Lower bounds from smaller clusters, for p p d̄ μ⁻

Four point charges move in continuous three-dimensional space, with H = Σ pᵢ²/2mᵢ + Σᵢ<ⱼ qᵢqⱼ/rᵢⱼ and ħ = 1. Particles 1 to 4 are d̄, p, p, μ⁻, with charges −1, +1, +1, −1 and masses 17.75, 8.88, 8.88, 1 in muon masses, so that energies are in muonic hartree. Only Coulomb forces act, and nothing decays. E is the bottom of the spectrum, at zero total momentum, with identical particles symmetric in space. Labels such as 12 name groups of particles. Bound E by splitting H.

Bounds are rounded outwards (lower ones down, upper ones up), with the hydrogen molecules' inverse masses and each ν in the sums over pairs rounded down. Gaps, and percentages of them, come from the printed numbers.

If H is split into pieces, E is at least the sum of their ground energies. An attraction −g/r with kinetic energy νk²/2, where the momentum k is conjugate to the separation, has the ground energy −g²/(2ν). An isolated pair has ν = 1/mᵢ + 1/mⱼ:
attracting pairs | g | ν | energy alone
12, 13 | 1 | 1/17.75 + 1/8.88 | −2.959
24, 34 | 1 | 1/8.88 + 1 | −0.4494

Drop the repulsions (14, 23) and divide each particle's kinetic energy equally among its attractions. Rounded down, the pairs get ν₁₂ = ν₁₃ = 0.08447; ν₂₄ = ν₃₄ = 0.5563, so E ≥ −½[2 × 1/0.08447 + 2 × 1/0.5563] ≥ −13.637. Better, particle 1 gives 0.5 to 12 and 0.5 to 13; 2 gives all to 12; 3 gives all to 13; 4 gives 0.5 to 24 and 0.5 to 34. Then ν₁₂ = ν₁₃ = 0.1407; ν₂₄ = ν₃₄ = 0.5, and E ≥ −½[2 × 1/0.1407 + 2 × 1/0.5] ≥ −9.108.

At zero total momentum p₁ can be eliminated, and any combination Σcₙpₙ with cⱼ − cᵢ = 1 (and c₁ = 0) is conjugate to the separation of i and j. A semidefinite program picks
k₁₂ = p₂ + 0.177p₃ + 0.389p₄, ν₁₂ = 0.1619
k₁₃ = 0.177p₂ + p₃ + 0.389p₄, ν₁₃ = 0.1619
k₂₄ = −0.051p₂ + 0.018p₃ + 0.949p₄, ν₂₄ = 0.558
k₃₄ = 0.018p₂ − 0.051p₃ + 0.949p₄, ν₃₄ = 0.558
To three decimals, Σνk² is 0.169p₂² + 0.169p₃² + 1.054p₄² + 0.113p₂·p₃ + 0.113p₂·p₄ + 0.113p₃·p₄, and twice the kinetic energy is 0.169p₂² + 0.169p₃² + 1.056p₄² + 0.113p₂·p₃ + 0.113p₂·p₄ + 0.113p₃·p₄. Unrounded, the latter minus the former is positive semidefinite. So E ≥ −½[2 × 1/0.1619 + 2 × 1/0.558] ≥ −7.969.

A triple can also keep part of a repulsion. Each takes a positive part of the kinetic form, which fixes its three ν (rounded here, with their shares of the isolated values; the rest of each is spent in triples that lack that pair). Its energy is at least inf (hφ)/φ for its Hamiltonian h and any φ > 0 (Barta). Here log φ is a polynomial of 255 terms in compactified distances, and Bernstein expansions verify the infimum. With optimized shares:
123: potential −0.81/r₁₂ − 0.81/r₁₃ + 0.88/r₂₃, with ν₁₂ = 0.1312 (78%), ν₁₃ = 0.1312 (78%), ν₂₃ = 0.1380 (61%). Its pair 12 alone would have −2.500, and the triple is above −2.5263.
124 (and likewise 134): potential −0.19/r₁₂ − 0.67/r₂₄ + 0.5/r₁₄, with ν₁₂ = 0.03733 (22%), ν₂₄ = 0.40946 (37%), ν₁₄ = 0.24407 (23%). Its pair 24 alone would have −0.5482, and the triple is above −0.5572.
234: potential −0.33/r₂₄ − 0.33/r₃₄ + 0.12/r₂₃, with ν₂₄ = 0.4421 (40%), ν₃₄ = 0.4421 (40%), ν₂₃ < 0.0001. Its pair 24 alone would have −0.1232, and the triple is above −0.2716.
So E ≥ −2.5263 − 2 × 0.5572 − 0.2716 ≥ −3.913.

Alternatively, keep all six forces. At each distance R of its nuclei, a hydrogen molecule's electrons lie above the clamped curve W(R), which includes 1/R and is bounded below separately. Let −ε(s) be the resulting lower bound on the nuclear motion sk²/2 + W, so that ε(0) = 1.1746. Reversing all charges, let 2 and 3 play the molecule's electrons, with an inverse mass of at least a = 0.1126, and keep only the relative motion of 1 and 4, whose inverse masses, rounded down, add up to ν = 1.05633. Scaling gives s = ν/a ≥ 9.3, and E ≥ −ε/a = −1.0118/0.1126 ≥ −8.986. Better, give a share θ of the whole potential to this molecule, with a = 0.1114, and the rest to a second, of opposite charges, in which 1 and 4 play the electrons, with inverse mass b = 0.05633. What is left lets the nuclei vibrate with s = (1.05633 − 2b)/a ≥ 8.4 and (0.2252 − 2a)/b ≥ 0.042. So E ≥ −1.0118θ²/a − 1.1168(1 − θ)²/b, whose maximum, near θ = 0.686, is at least −6.229. The value ε = 1.0118 isn't set by the well, but is all that is proved about W beyond R = 170.

From above, 200 correlated Gaussians give E ≤ −3.548, in ball arithmetic. Relative to that energy:
pieces | E ≥ | gap | seconds
pairs, equal shares | −13.637 | 284% | –
pairs, tuned shares | −9.108 | 157% | –
pairs, mixed momenta | −7.969 | 125% | 0.04
triples | −3.913 | 10% | 100
one hydrogen molecule | −8.986 | 153% | –
two hydrogen molecules | −6.229 | 76% | –
Thus −3.913 ≤ E ≤ −3.548, from the row for triples. Triples close 92% of the gap that pairs leave.

The rest is uncertified. The triples' own trial energies add up to −3.861, so up to about 14% of their gap comes from bounding them, and the rest from the splitting. With the repulsions dropped, the best triples would give about −7.84. In the Gaussian state the repulsion is 0.805 (14) and 1.83 (23), or 60% of the pairs' gap of 4.421. Each triple's mean in that state exceeds its bound. The last column is the loss, relative to |E|, of the best splitting without that triple and its copies.
triple | mean | excess, over all copies | loss without it
123 | −2.4759 | 0.0504 | 67%
124 (×2) | −0.4559 | 0.2026 | 24%
234 | −0.1608 | 0.1108 | 4.4%

The relaxations' optimal ⟨1/r⟩, beside the Gaussian state's:
pairs | coupling | pairs' optimum | triples' optimum | Gaussians
12, 13 | −1 | 6.18 | 3.6 | 4.01
14 | +1 | dropped | 0.47 | 0.805
23 | +1 | dropped | 0.93 | 1.83
24, 34 | −1 | 1.79 | 0.97 | 0.850